One proton and four neutrons in the 0d5/2 shell with J = 0 and J = 1 pairing: bounds on the lowest I = 5/2, T = 3/2 level

One proton and four neutrons occupy one j = 5/2 orbit, a finite basis of 12 states, as in the simplest model of ²¹F on a ¹⁶O core. In MeV,
H = −n₀ − 0.25 n₁,
where n_J counts the pairs of angular momentum J = 0, …, 5 (isospin 1 for even J, 0 for odd). Bound E, the lowest of the two levels with total spin I = 5/2 and isospin T = 3/2.

After allowing for any numerical error, bounds are rounded outwards (lower ones down, upper ones up). Gaps and percentages come from the printed numbers.

⟨H⟩ depends only on the mean n_J ≥ 0, so minimizing it under any conditions that every state obeys bounds E from below. There are 5·4/2 = 10 pairs, so E ≥ 10·(−1) = −10. Written as a sum over pairs, T² fixes Y = n₀ + n₂ + n₄ at T(T + 1)/2 + 3·5·3/8 = 15/2. Likewise I² fixes X = 2 n₁ + 6 n₂ + 12 n₃ + 20 n₄ + 30 n₅ at I(I + 1) + 5·3·j(j + 1) = 35/4 + 525/4 = 140. These sum rules give −4.250, at n₀ = 17/4, n₄ = 13/4 and n₅ = 5/2.

The square of the rank-k multipole operator (k = 2, …, 5) can't be negative. Recoupled into pairs, it is G_k = 5 + 2 Σ R_k(J) n_J ≥ 0, with R_k(J) = −6(−1)^J{5/2 5/2 J; 5/2 5/2 k} (a 6j symbol). The isovector one (k ≥ 1) is G′_k = 15 + 2 (Σ_(J even) − 3 Σ_(J odd)) R_k(J) n_J ≥ 0. The SO(5) quasi-spin Casimir gives n₀ = [(5 − v)(13 − v)/4 + t(t + 1) − 15/4]/6 at seniority v and reduced isospin t. State counting allows (v, t) = (1, 1/2) and (3, 1/2), with n₀ = 3/2 and 1/3, so 1/3 ≤ n₀ ≤ 3/2.

Of these 11 inequalities the minimum violates four. Each step imposes the violated one that raises the bound most. Bounds come from the unrounded minima.
1. Imposing n₀ ≤ 3/2 gives E ≥ −1.992, at n₀ = 3/2, n₁ = 55/28, n₄ = 6 and n₅ = 15/28. In its place, G₃ (which was −5.8) would give −2.614, G₅ (which was −3.6) would give −3.243 and G′₁ (which was −3.3) would give −3.955.
2. G₃ = 5 − (210 n₀ + 66 n₁ − 87 n₂ − 79 n₃ + 95 n₄ − 25 n₅)/105 is −4.54 there. Imposing G₃ ≥ 0 gives E ≥ −1.730, at n₀ = 3/2, n₁ ≈ 0.918, n₂ ≈ 2.09, n₄ ≈ 3.91 and n₅ = 144/91.
Now all 11 hold. The linear program's multipliers give a certificate, in which no term after the first is negative in this sector. Using Σ n_J = 10,
H = −1259/728 + (9/91) n₃ + (289/364) (3/2 − n₀) + (3/52) G₃ + (25/182) (Y − 15/2) + (1/140) (X − 140) ≥ −1259/728.
Leaving out one group at a time, the linear program falls to −2.127 without seniority and to −1.992 without the odd-rank G_k, and can spare the G′_k or the even-rank G_k.

Trial states in this sector bound E from above. The one of seniority 1, with n_J ≈ 1.50, 0.36, 2.14, 0.83, 3.86, 1.31, gives E ≤ −1.589. One of greatest G₂, with n_J ≈ 1.27, 0.61, 2.59, 0.35, 3.64, 1.54, gives E ≤ −1.419. The best I = 5/2, T = 3/2 vector in 9 determinants (4 ms), with n_J ≈ 1.50, 0.39, 2.18, 0.76, 3.82, 1.35, gives E ≤ −1.592. The best vector's excess of 0.138 MeV over −1.730 comes from the certificate's terms (multiplier times value in the unrounded state), led by (9/91)·0.764 for n₃ (55%), (3/52)·1.01 for G₃ (42%) and (289/364)·0.00366 for (3/2 − n₀) (2%). The other 1% is rounding.

For O of the form a†a†a† (T1) or a†a†a (T2), the three-body terms of O†O + OO† ≥ 0 cancel, which leaves 25 matrix conditions on the n_J, of size ≤ 6. Step 2 violates six, above all T2 at rank 1/2 and isospin 1/2. That one implies −83 n₀ − 115 n₁ + 159 n₂ + 234 n₃ − 64 n₄ + 8 n₅ ≥ 0, where step 2 has −135, and this cut alone gives −1.671. With all 25, a minimum (uncertified) has n_J ≈ 1.50, 0.66, 2.57, 0.02, 3.43, 1.81.
conditions | E ≥ | gap | time
sum rules | −4.250 | 265% | <1 ms
linear program | −1.730 | 14% | <1 ms
+ T1 | −1.706 | 11% | 10 ms
+ T2 | −1.666 | 7.4% | 20 ms
Gaps to the upper bound are shares of the 1.003 MeV of binding below −0.589, the mean energy of all T = 3/2 states. So −1.666 ≤ E ≤ −1.592 MeV, with the lower bound from the T2 row, whose own certificate isn't printed.

For 5 nucleons and I = 5/2, each isospin has its own value of Y, and so its own two lower bounds and upper bound:
T | levels | linear program | + T1, T2 | E ≤
1/2 | 4 | −2.34 | −2.24 | −2.14
3/2 | 2 | −1.73 | −1.67 | −1.59
5/2 | 1 | −0.67 | −0.67 | −0.66
This proves that T = 1/2 lies lowest, by at least 0.47 MeV.